Band bottom of a square array of quantum dots with plane group p4

A particle in the infinite continuum has H = −∇²/(4π²) + V. The cell is spanned by perpendicular vectors of length 1. With centres in fractional coordinates, V = −8 in squares of side 0.26 (parallel to the axes) centred at (0.1, 3/4), (1/4, 0.1), (3/4, 0.9) and (0.9, 1/4); and V = 0 elsewhere. Bound its least energy E₀.

Bounds are rounded outwards (lower ones down, upper ones up), and each term in a sum's upper bound is rounded up. Percentage widths come from the printed numbers.

The squares fill f = 4×0.26² ≈ 0.2704 of the cell. So ⟨V⟩ ≈ −2.1632, its variance is σ² ≈ 12.63, and −8 ≤ E₀ ≤ −2.16. Wave vectors are listed in the reciprocal basis, so exp(2πi G·r) is periodic for integers G = (h, j), and |G|² = h² + j². The ground state is periodic, and every wave but the constant has kinetic energy t = |G|² ≥ 1. Temple's bound fails, since 1 − 8 doesn't exceed ⟨V⟩. Capping all those t at 1 lowers H to 1 + V minus the projector on the constant. So E is a lower bound if 1 + V − E is positive, with harmonic mean at least 1. At E = −7.3 that mean is 1/(0.2704/0.3 + 0.7296/8.3) ≈ 1.011.

The Fourier coefficients are V(G) = V f F S, where F is the product of sin x/x at x = π × side × each Cartesian component of G, and S is the mean of exp(−2πi G·r) over the centres. Let w sum |V(G)|² over a set of equivalent G, so that by Parseval the w total σ². Among the first shells, it vanishes for (1, 1). Off the constant, H ≥ t − 8, so by the Schur complement any E below −7 with Σ w/(t − 8 − E) ≤ ⟨V⟩ − E is a lower bound. Try E = −7.64, with F and w calculated from unrounded values:

G | count | t | F | S | w | w/(t − 0.36) ≤
(1, 0) | 4 | 1 | 0.892 | 0.405 | 2.4394 | 3.812
(2, 0) | 4 | 4 | 0.611 | −0.345 | 0.8339 | 0.230
(2, 1) | 4 | 5 | 0.545 | 0.071 | 0.0281 | 0.007
(1, 2) | 4 | 5 | 0.545 | −0.880 | 4.309 | 0.929
(2, 2) | 4 | 8 | 0.373 | −0.309 | 0.249 | 0.033
(3, 0) | 4 | 9 | 0.260 | −0.155 | 0.0302 | 0.004
(3, 1) | 4 | 10 | 0.232 | 0.769 | 0.597 | 0.062
(1, 3) | 4 | 10 | 0.232 | −0.769 | 0.597 | 0.062

The remaining 3.546, or 28% of σ², has t ≥ 13 and adds at most 0.281. The total, 5.420, is under ⟨V⟩ − E ≥ 5.476, so E₀ ≥ −7.64, which is worse than −7.3.

Now keep all waves below t = Λ, and write [g] for a function's matrix in them. Schur's bound subtracts ([V²] − [V]²)/(Λ − 8 − E) from [V]. Capping the kinetic energy at Λ replaces [V] by [1/(Λ + V − E)]⁻¹ − Λ + E, since a positive g is at least [1/g]⁻¹. Either way, E is a lower bound if t plus that matrix has no eigenvalue below E.

waves | Λ | Ritz (upper) | Schur | capped | width/(⟨V⟩ − E₀) | time
1 | 1 | −2.16 | −8.88 | −7.30 | 189% | 4 ms
9 | 4 | −3.18 | −7.58 | −6.01 | 104% | 6 ms
21 | 8 | −4.28 | −6.14 | −5.34 | 39% | 6 ms
69 | 25 | −4.82 | −4.99 | −4.97 | 5.5% | 12 ms
193 | 64 | −4.872 | −4.904 | −4.902 | 1.1% | 66 ms
593 | 193 | −4.8785 | −4.8853 | −4.8851 | 0.24% | 0.8 s

So −4.8851 ≤ E₀ ≤ −4.8785. From 69 waves on, the width falls about as Λ^−1.5. The Ritz state has kinetic energy 1.6, and 81% of its weight in the squares, which fill 27%.

Second-order perturbation theory has Σw/t ≈ 2.439 + 0.208 + 0.006 + 0.862 + 0.031 + 0.003 + 0.060 + 0.060, plus at most 0.273. Its energy, in [−6.11, −5.83], is provably too low.

At other strengths:

V scaled by | ⟨V⟩ | capped, one wave | E₀ from 193 waves
−1 | 2.16 | 0.24 | [0.616, 0.622]
0.25 | −0.54 | −1.39 | [−0.778, −0.775]
1 | −2.16 | −7.30 | [−4.902, −4.872]
4 | −8.65 | −31.28 | [−27.19, −27.01]